Partition function of an Ising spin glass on a wheel of 11 spokes

Spins σ = ±1 on sites a to l have H = −ΣJσσ′ over 22 bonds.
J = 1: ad, ae, af, ag, ak, bl, fg, jk
J = −1: ab, ah, aj, bc, cd, ef, gh
J = 3: ac, al, de, ij
J = −3: ai, hi, kl
Bound ln Z at kT = 3.

Bounds are rounded outwards (lower ones down, upper ones up), and the gaps between them come from the printed numbers.

As a trial state, keep only the tree ac, ae, af, ai, al, bc, de, fg, hi, ij, kl. Correlations multiply along it, with t₁ = tanh(1/3) = 0.3215 and t₃ = tanh(1) = 0.7616, so the other bonds' J⟨σσ⟩ are: ab via c, t₁t₃; ad via e, t₁t₃; ag via f, t₁²; ah via i, −t₃²; aj via i, t₃²; ak via l, −t₃²; bl via ca, −t₁t₃²; cd via ae, −t₁t₃²; ef via a, −t₁²; gh via fai, −t₁²t₃²; jk via ial, t₃⁴. Gibbs–Bogoliubov adds (2t₁t₃ − t₃² − 2t₁t₃² − t₁²t₃² + t₃⁴)/T to 12 ln 2 + 7 ln cosh(1) + 4 ln cosh(1/3), so ln Z ≥ 11.510. Retuning the tree's correlations gives 11.579, with hi moving most, to −0.60.

If a random tree contains each bond with probability ρ, then H is the mean of tree models with couplings J/ρ, and convexity bounds ln Z from above. With the two trees
ac, ad, af, ah, ai, aj, bl, de, fg, jk, kl
ab, ae, ag, ak, al, bc, cd, ef, gh, hi, ij
equally likely, ln Z ≤ 12 ln 2 + (15/2) ln cosh(2/3) + (7/2) ln cosh(2) ≤ 14.512. Weighting all spanning trees by Π|J| makes ρ = |J| times the effective resistance: it runs from about 0.29 on aj to about 0.78 on de. The unrounded values give 14.110.

Any n sites can hold Σρ ≤ n − 1, and within that limit the best ρ evens out |J|/ρ. Taking the densest part each time, and then contracting it, gives the bonds among a, h, i, j, k, l, with Σ|J| = 19 for five tree bonds; then ab, ac, ad, ae, bc, bl, cd, de, with Σ|J| = 12 for four tree bonds; then af, ag, ef, fg, gh, with Σ|J| = 5 for two tree bonds. So ln Z ≤ 12 ln 2 + 5 ln cosh(19/15) + 4 ln cosh(1) + 2 ln cosh(5/6) ≤ 13.929, whatever the signs.

Splitting Z by the relative signs of some spins merges them into one, which feels the sum of their fields. Each line bounds one branch's ln Z with its own best ρ, after any constant ΣJσσ′/T among the merged spins.
a = h: field −b + 3c + d + e + f − 6i − j + k + 3l; −1/3 + 11 ln 2 + ln cosh(2) + 3 ln cosh(4/3) + 4 ln cosh(1) + ln cosh(2/3) + ln cosh(1/3) ≤ 12.736
a = −h: field −b + 3c + d + e + f + 2g − j + k + 3l; 1/3 + 11 ln 2 + 2 ln cosh(7/6) + 5 ln cosh(1) + 2 ln cosh(5/6) + ln cosh(2/3) ≤ 12.093
a = h = l: field 3c + d + e + f − 6i − j − 2k; 2/3 + 10 ln 2 + ln cosh(2) + ln cosh(4/3) + 4 ln cosh(1) + ln cosh(2/3) + 2 ln cosh(1/3) ≤ 11.683
a = h = −l: field −2b + 3c + d + e + f − 6i − j + 4k; −4/3 + 10 ln 2 + ln cosh(2) + 2 ln cosh(3/2) + 4 ln cosh(1) + ln cosh(2/3) + ln cosh(1/3) ≤ 10.632
a = −h = l: field 3c + d + e + f + 2g − j − 2k; 4/3 + 10 ln 2 + 4 ln cosh(1) + 2 ln cosh(5/6) + 2 ln cosh(2/3) + ln cosh(1/3) ≤ 11.096
a = −h = −l: field −2b + 3c + d + e + f + 2g − j + 4k; −2/3 + 10 ln 2 + ln cosh(4/3) + 5 ln cosh(1) + 2 ln cosh(5/6) + ln cosh(2/3) ≤ 9.975
The table sums Z over these branches and those of further splits, giving each its own retuned tree for the lower bound. The spins are picked greedily for the upper bound, in an untimed search. Gaps are relative to ln Z − 12 ln 2, which by enumeration is 3.464.
spins merged | ln Z ≥ | ln Z ≤ | gap | time
ah | 11.659 | 13.159 | 43% | 0.1 s
ahl | 11.694 | 12.419 | 21% | 0.2 s
ahlc | 11.720 | 12.050 | 9.5% | 0.3 s
ahlcf | 11.768 | 11.899 | 3.8% | 0.5 s
ahlcfj | 11.781 | 11.786 | 0.14% | 0.3 s
ahlcfjd | 11.782 | 11.783 | 0.029% | 0.2 s

Of eleven rings of 3 bonds, abl, acd, aef, ahi, ajk and akl are frustrated; of eleven rings of 4 bonds, abcd, acbl, acde, adef, aefg, aghi, ahij and aijk are frustrated. Enumeration gives the levels −24 (×6), −22 (×16), −20 (×24), −18 (×48), … and ln Z = 11.782. Bethe's choice ρ = 1 gives 12.173, which the bounds already show to be too high. At other temperatures, without branching, ln Z is bounded as follows.
T | tree ≥ | exact | reweighted ≤
12 | 8.54 | 8.58 | 8.74
6 | 9.20 | 9.31 | 9.91
3/2 | 18.34 | 18.59 | 24.87
3/4 | 33.65 | 33.98 | 48.70